The anatomy of a DQG certificate for singlet Be₂, (4e, 8o)

The bond length is set to 2.52 Å. H is the Coulomb Hamiltonian of 4 electrons in the 8 natural orbitals of a ¹Ag CASSCF/def2-SVP solution, with 2 inner orbitals (1 ag, 1 b₁u) kept full. This finite model is defined by its integrals in double precision, and its lower bounds say nothing about the continuum.

Orbitals (D2h labels; main atomic weights):
1 (ag): σ; Be 2s 95%
2 (b₁u): σ*; Be 2s 95%
3 (ag): σ; Be 2p 95%
4 (b₂u), 5 (b₃u): π; Be 2p 99%
6 (b₂g), 7 (b₃g): π*; Be 2p 100%
8 (b₁u): σ*; Be 2p 95%

The determinant Φ with occupations |22000000⟩ lies at −29.0949 hartree. E is H's lowest singlet eigenvalue, in millihartree (mEh) from there, and −E will be called the correlation energy. Which spin and symmetry blocks of the D, Q and G conditions carry the lower bound, and which squares hold its slack?

Energy bounds are rounded outwards (lower ones down, upper ones up). The gaps and percentages that follow come from the printed numbers, except the channels' shares in Φ and Ψ, which are rounded to add up to 100%.

⟨H⟩ is linear in the one- and two-electron density matrices (the moments), so its minimum under conditions that every state obeys is a lower bound, here certified in interval arithmetic. The minimizing moments are called the optimum. With annihilators a, occupations n = a†a and their total N, ⟨B†B⟩ ≥ 0 for any linear combination B of monomials aa (D), a†a† (Q) or a†a (G). For aaa (T1) or a†aa (T2), the three-electron terms cancel in ⟨B†B + BB†⟩ ≥ 0. T2′ is ⟨B†B + CC†⟩ ≥ 0, where C is of type a†aa and B adds single annihilators to it. The moments are spin-invariant, and obey the sum rules ⟨X(N − 4)⟩ = ⟨XS_z⟩ = 0 for X = 1 or a†a. So the 4 electrons form 3 singlet and 3 triplet pairs, and the 12 holes 21 and 45. The singlet operators are P(p,q) = (a_p↑a_q↓ + a_q↑a_p↓)/√2, P(p,p) = a_p↑a_p↓ and C(p,q) = (a†_p↑a_q↑ + a†_p↓a_q↓)/√2, and the triplets are represented by R(p,q) = a_p↑a_q↑ and M(p,q) = a†_p↑a_q↓. Each condition thus splits into a singlet and a triplet channel, which are matrices with a row for each operator.

Full CI (60 ¹Ag functions) gives a state Ψ with the leading weights |22000000⟩ 0.787, |20200000⟩ 0.071, |11001100⟩ 0.027, |11010010⟩ 0.027, |11100001⟩ 0.016, |20020000⟩ 0.013 and occupations 1.863, 1.691, 0.172, 0.077, 0.077, 0.049, 0.049, 0.023. Ψ proves E ≤ −90.172 and is numerically exact, so a lower bound's gap to that is its own slack. DQG gives E ≥ −96.31 in 0.08 s, a gap of 6.138 mEh, or 6.8% of the correlation energy.

The multipliers found write H − L = Σ w B†B, with L the bound and w ≥ 0 in mEh, up to the sum rules and the spin average. So in Φ the squares add up to −L = 96.31 mEh. These are the largest, with the leading terms of each normalized B (all such details are uncertified).
block | terms of B that annihilate Φ | its other terms | w | ⟨B†B⟩ in Φ | product
D singlet Ag | 0.74 P(8,8) + 0.31 P(3,3) − 0.28 P(2,8) + … | 0.19 P(2,2) + 0.16 P(1,1) | 259 | 0.064 | 16.6
G singlet B₁u | 0.55 C(3,8) + 0.41 C(2,3) + 0.37 C(1,2) + … | 0.13 C(3,2) − 0.03 C(8,1) | 720 | 0.018 | 13.0
D singlet B₁u | 0.52 P(4,7) + 0.52 P(5,6) − 0.46 P(1,8) + … | 0.24 P(1,2) | 197 | 0.058 | 11.4
G singlet B₂u | 0.72 C(1,4) + 0.63 C(2,7) − 0.17 C(7,8) + … | 0.17 C(4,1) + 0.14 C(7,2) | 214 | 0.049 | 10.5
That is 53% of the sum.

In Ψ they add up to the gap, and the bound would be exact if every B annihilated Ψ. These are the largest there.
block | terms of B that annihilate Φ | its other terms | w | ⟨B†B⟩ in Ψ | product
G singlet Ag | 0.71 C(1,3) + 0.58 C(2,8) + 0.17 C(3,3) + … | 0.20 C(2,2) − 0.20 C(1,1) + 0.14 C(3,1) + 0.09 C(8,2) | 234 | 0.0042 | 0.983
G singlet B₁u | 0.55 C(3,8) + 0.41 C(2,3) + 0.37 C(1,2) + … | 0.13 C(3,2) − 0.03 C(8,1) | 720 | 0.0012 | 0.864
D singlet Ag | 0.74 P(8,8) + 0.31 P(3,3) − 0.28 P(2,8) + … | 0.19 P(2,2) + 0.16 P(1,1) | 259 | 0.0017 | 0.440
G triplet Ag | 0.54 M(8,8) − 0.42 M(1,3) + 0.38 M(3,3) + … | 0.04 M(3,1) | 127 | 0.0035 | 0.445
That is 45% of the sum.

Each channel's share of those two sums, over all its squares before rounding, and the bound without it:
channel | rows | in Φ | in Ψ | E ≥ without it | factor on the gap
D singlet | 36 | 40% | 17% | −134.2 | ×7.17
D triplet | 28 | 1% | 13% | −98.21 | ×1.31
Q singlet | 36 | 2% | 7% | −96.64 | ×1.05
Q triplet | 28 | < 1% | < 1% | −96.31 | ×1.00
G singlet | 64 | 48% | 50% | −168.7 | ×12.8
G triplet | 64 | 9% | 13% | −97.94 | ×1.27

Without the G singlet, the optimum violates G, for example on orbitals 1 [σ], 2 [σ*], 4 [π] and 7 [π*]. Take B₁ = a†₇↑a₂↑, B₂ = a†₁↑a₄↑ and B₃ = a†₁↓a₄↓.
rounded mean of | Ψ | optimum
B₁†B₁ = n₂↑(1−n₇↑) = n₂↑ − n₂↑n₇↑ | 0.838 | 0.655
B₂†B₂ = (1−n₁↑)n₄↑ = n₄↑ − n₁↑n₄↑ | 0.020 | 0.043
B₃†B₃ = (1−n₁↓)n₄↓ = n₄↓ − n₁↓n₄↓ | 0.020 | 0.043
B₁†B₂ = a†₂↑a₇↑a†₁↑a₄↑ = a†₁↑a†₂↑a₇↑a₄↑ | −0.013 | −0.161
B₁†B₃ = a†₂↑a₇↑a†₁↓a₄↓ = a†₁↓a†₂↑a₇↑a₄↓ | −0.085 | −0.152
B₂†B₃ = a†₄↑a₁↑a†₁↓a₄↓ = −a†₁↓a†₄↑a₄↓a₁↑ | 0.003 | −0.006
For B = B₁ + 2B₂ + 2B₃, the last column gives ⟨B†B⟩ = 0.655 + 4×0.043 + 4×0.043 − 4×0.161 − 4×0.152 − 8×0.006 = −0.301, against 0.630 in Ψ.

Without the D singlet, the optimum violates D, for example on orbitals 2 [σ*] and 3 [σ]. Take B₁ = a₂↓a₂↑ and B₂ = a₃↓a₃↑.
rounded mean of | Ψ | optimum
B₁†B₁ = n₂↑n₂↓ | 0.810 | 0.718
B₂†B₂ = n₃↑n₃↓ | 0.077 | 0.058
B₁†B₂ = a†₂↑a†₂↓a₃↓a₃↑ | −0.245 | −0.277
In the last column the cross term's size exceeds the Cauchy–Schwarz limit √(0.718×0.058) = 0.204. For B = B₁ + 2B₂, ⟨B†B⟩ = 0.718 + 4×0.058 − 4×0.277 = −0.158, against 0.138 in Ψ.

Without the D triplet, the optimum violates D, for example on orbitals 4, 5 [π]. For B = a₅↑a₄↑, B†B = n₄↑n₅↑ has the mean 0.001 in Ψ, but −0.006 in that optimum.

Without the G triplet, the optimum violates G, for example on orbital 3 [σ]. For B = a†₃↑a₃↓, B†B = (1−n₃↑)n₃↓ = n₃↓ − n₃↑n₃↓ has the mean 0.009 in Ψ, but −0.005 in that optimum.

Dropping a single symmetry block of G gives these lower bounds, and factors on the gap.
symmetry | rows | singlet | triplet
Ag | 12 | −103.06 (×2.10) | −97.02 (×1.12)
B₁g | 4 | −96.36 (×1.01) | −96.32 (×1.00)
B₂g | 8 | −97.46 (×1.19) | −96.35 (×1.01)
B₃g | 8 | −97.46 (×1.19) | −96.35 (×1.01)
Au | 4 | −96.31 (×1.00) | −96.31 (×1.00)
B₁u | 12 | −150.6 (×9.84) | −96.91 (×1.10)
B₂u | 8 | −111.5 (×3.47) | −96.39 (×1.01)
B₃u | 8 | −111.5 (×3.47) | −96.39 (×1.01)

Adding three-index channels to DQG, one at a time:
added | rows | E ≥ | gap closed | seconds
T1 doublet | 168 | −95.75 | 9.1% | 0.3
T1 quartet | 56 | −96.31 | 0% | 0.2
T2′ doublet | 520 | −90.444 | 96% | 1.0
T2′ quartet | 224 | −93.31 | 49% | 0.3
all four | 968 | −90.423 | 96% | 1.1